Second-order bounds on the P–P′ midpoint density in HPP

HPP lies in the yz plane, with z pointing from P to P′ and H on the +y side. It has P–H = 1.44 Å, P–P′ = 2.01 Å and ∠HPP′ = 98°. Ĥ is the Coulomb Hamiltonian of 9 electrons (22 more are frozen) in 8 orbitals: 10a′² 11a′² 12a′² 3a″² 13a′¹ of Hartree–Fock (ROHF) in cc-pVDZ, and the 3 virtual combinations closest to the STO-3G space. Its rounded integrals define a finite-basis problem, not the continuum one. Energies are in Eh, with totals counted from E(ROHF) = −682.016 Eh. The spin-averaged Fock levels are 10a′ −0.669 (48% on P′), 11a′ −0.482 (48% on P), 12a′ −0.393 (58% on P), 3a″ −0.357 (51% on P), 13a′ −0.156 (94% on P′), 4a″ 0.108 (51% on P′), 14a′ 0.382 (55% on P) and 15a′ 0.432 (51% on P). Percentages are uncertified weights of orbitals on atoms and, below, of vectors in excitations i → a of the ROHF determinant (only the largest are listed).

ψ is the lowest of 1204 ²A′ states (in Cs), and A is the P–P′ midpoint density, the density of all electrons halfway between those nuclei (in a₀⁻³). Operators are projected on these states. Enclose ⟨A⟩ in ψ with a width quadratic in the error of the trial states φ: configuration interaction truncated by excitation rank. A sharp floor under the second level may be used. Bounds are rounded outwards. Widths are taken from the printed bounds; other table entries, intermediate steps and diagnostics use unrounded values.

As exceptions, shares of the width and ratios quoted in the text come from the printed numbers. The bound s on the sine of φ's angle to ψ is rounded up.

The one-electron matrix of A has the rounded eigenvalues 0 (×7), 0.04103, and the frozen electrons add 0.07553. Filling the unrounded ones from either end with 5 up spins and 4 down spins gives A₋ = 0.0755 ≤ A ≤ A₊ = 0.1576. The second ²A′ level (86% 12a′ → 13a′), rounded down, is β = 0.055. A verified Cholesky factorization of Ĥ − β plus a rank-one term proves that only ψ lies below it (this step needs the whole matrix, and is not timed below). Let E and a be the means in φ, r = (Ĥ − E)φ, σ = ‖r‖ and f = (A − a)φ. By Temple and Eckart, the sine of φ's angle to ψ is at most s = σ/√(σ² + (β − E)²).

For x ⊥ φ, subtracting [Ĥ, |x⟩⟨φ| − |φ⟩⟨x|] from A leaves ⟨A⟩ unchanged since ψ is an eigenstate (the hypervirial theorem). In φ, the mean becomes a′ = a − 2⟨r, x⟩ and the spread ρ = ‖f − Kx‖, where K is Ĥ − E projected off φ. Splitting ψ along and across φ then puts ⟨A⟩ between a′ ∓ 2sρ + s²(A∓ − a′ ∓ 2σ‖x‖), and solving Kx ≈ f removes the term linear in s.

CISDTQ5 has E = −0.0622 and σ = 0.006581, so s = 0.006581/√(0.006581² + 0.1172²) ≈ 0.0561. It has a = 0.156464, ‖f‖ = 0.007699 and ⟨r, f⟩ = −4.11×10⁻⁹. On f, K has mean 1.0405 and root mean square 1.0952, so the best multiple is x = (1.0405/1.0952²) f = 0.867 f, with ρ = 0.007699×√(1 − (1.0405/1.0952)²) ≈ 0.00240. With x minimizing ρ among m vectors f, Kf, …:
m | ms | ρ | ‖x‖ | a′ | 2sρ | lower | upper
0 | – | 0.00770 | 0 | 0.156464 | 0.000863 | 0.1553 | 0.1574
1 | 6 | 0.00240 | 0.00668 | 0.156464 | 0.000269 | 0.15593 | 0.15674
2 | 15 | 0.00159 | 0.00794 | 0.156461 | 0.000178 | 0.15602 | 0.15665
4 | 27 | 0.000929 | 0.00991 | 0.156463 | 0.000104 | 0.15610 | 0.15658
8 | 42 | 0.000287 | 0.0138 | 0.156462 | 3.21×10⁻⁵ | 0.15617 | 0.15650
16 | 65 | 9.60×10⁻⁶ | 0.0146 | 0.156462 | 1.08×10⁻⁶ | 0.15620 | 0.15647

At m = 16 the bounds are 0.156462 − 1.08×10⁻⁶ − 0.00314×(0.08096 + 0.00019) and 0.156462 + 1.08×10⁻⁶ + 0.00314×(0.00114 + 0.00019). The two terms in ρ are then 0.80% of the width, against 82% at m = 0. The last x is 55% 12a′ → 13a′, 6.3% 11a′ → 13a′ and 5.0% 12a′ 3a″ → 4a″ 14a′, and its largest contributions to a′ − a are −5.5×10⁻⁷ (11a′² 12a′² 3a″² → 4a″² 14a′² 15a′²), −2.5×10⁻⁷ (10a′ 11a′ 12a′² 3a″² → 4a″² 14a′² 15a′²) and −1.2×10⁻⁷ (10a′² 12a′² 3a″² → 4a″² 14a′² 15a′²).

Diagonalization gives 0.1564618, from which these errors are counted. Each row uses the first m within 15% of its best width (before clipping to A's range), and the last column divides its width by 0.00108, the distance from ROHF's 0.15754 to the uncertified true 0.15646 (A₋ or A₊ marks a bound no better than that):
φ | dimension | σ | s | error of a | of the last a′ | width at m = 0 | m used | lower | upper | relative width
ROHF | 1 | 0.248 | 0.977 | 0.0011 | 0.00099 | 0.082 | 0 | 0.076 | A₊ | 76
CIS | 20 | 0.247 | 0.975 | 0.0011 | 0.00099 | 0.081 | 0 | 0.077 | A₊ | 75
CISD | 148 | 0.0746 | 0.548 | 0.00019 | 8.3×10⁻⁵ | 0.034 | 2 | 0.130 | A₊ | 26
CISDT | 504 | 0.0627 | 0.479 | 0.00013 | 6.1×10⁻⁵ | 0.027 | 2 | 0.136 | A₊ | 20
CISDTQ | 936 | 0.0117 | 0.0992 | 6.9×10⁻⁶ | 1.6×10⁻⁶ | 0.0035 | 8 | 0.15560 | 0.15654 | 0.87
CISDTQ5 | 1154 | 0.00658 | 0.0561 | 1.9×10⁻⁶ | 4.3×10⁻⁷ | 0.0021 | 16 | 0.15620 | 0.15647 | 0.25
CISDTQ56 | 1201 | 0.000323 | 0.00276 | <10⁻⁸ | <10⁻⁸ | 8.7×10⁻⁵ | 16 | 0.1564611 | 0.1564619 | 0.00074

For ROHF and CIS the commutator gains less than 15%. From CIS to CISDTQ56, s falls 350-fold, the plain width 930-fold and the corrected one 100000-fold. The ROHF value, 0.15754473, is first excluded by CISDTQ, and CISDTQ56 proves that correlation in this space lowers ⟨A⟩ by 0.0010828 to 0.0010837 a₀⁻³. Of the uncertified shift, −0.00108, changes of occupation (chiefly 11a′ −0.026, 12a′ −0.025, 3a″ −0.077, 4a″ +0.084 and 14a′ +0.027) supply −0.00100. The other −0.00008 is off-diagonal, A_pq times the density matrix, with its largest terms from 10a′–11a′ (2×0.00627×(−0.00654) ≈ −8.2×10⁻⁵), 12a′–13a′ (2×0.000778×(−0.0439) ≈ −6.8×10⁻⁵) and 11a′–12a′ (2×0.0166×0.00170 ≈ 5.6×10⁻⁵).

Changing P–P′ from 2.01 Å, with new orbitals, CISDTQ56 gives:
P–P′ | ROHF | range | s | m | ρ | a′ | lower | upper
1.70 Å | 0.2293 | [0.1335, 0.2295] | 0.0019 | 32 | 3.0×10⁻⁹ | 0.2284992 | 0.2284988 | 0.2284993
2.40 Å | 0.0887 | [0.0287, 0.0888] | 0.0034 | 32 | 2.9×10⁻⁸ | 0.0871320 | 0.0871313 | 0.0871321
2.70 Å | 0.0555 | [0.0121, 0.0556] | 0.0034 | 32 | 6.6×10⁻⁸ | 0.0535457 | 0.0535452 | 0.0535458
3.20 Å | 0.027 | [0.0029, 0.0271] | 0.0029 | 32 | 3.2×10⁻⁷ | 0.0245763 | 0.0245761 | 0.0245764

So ⟨A⟩ falls at each step from 1.70 Å to 3.20 Å.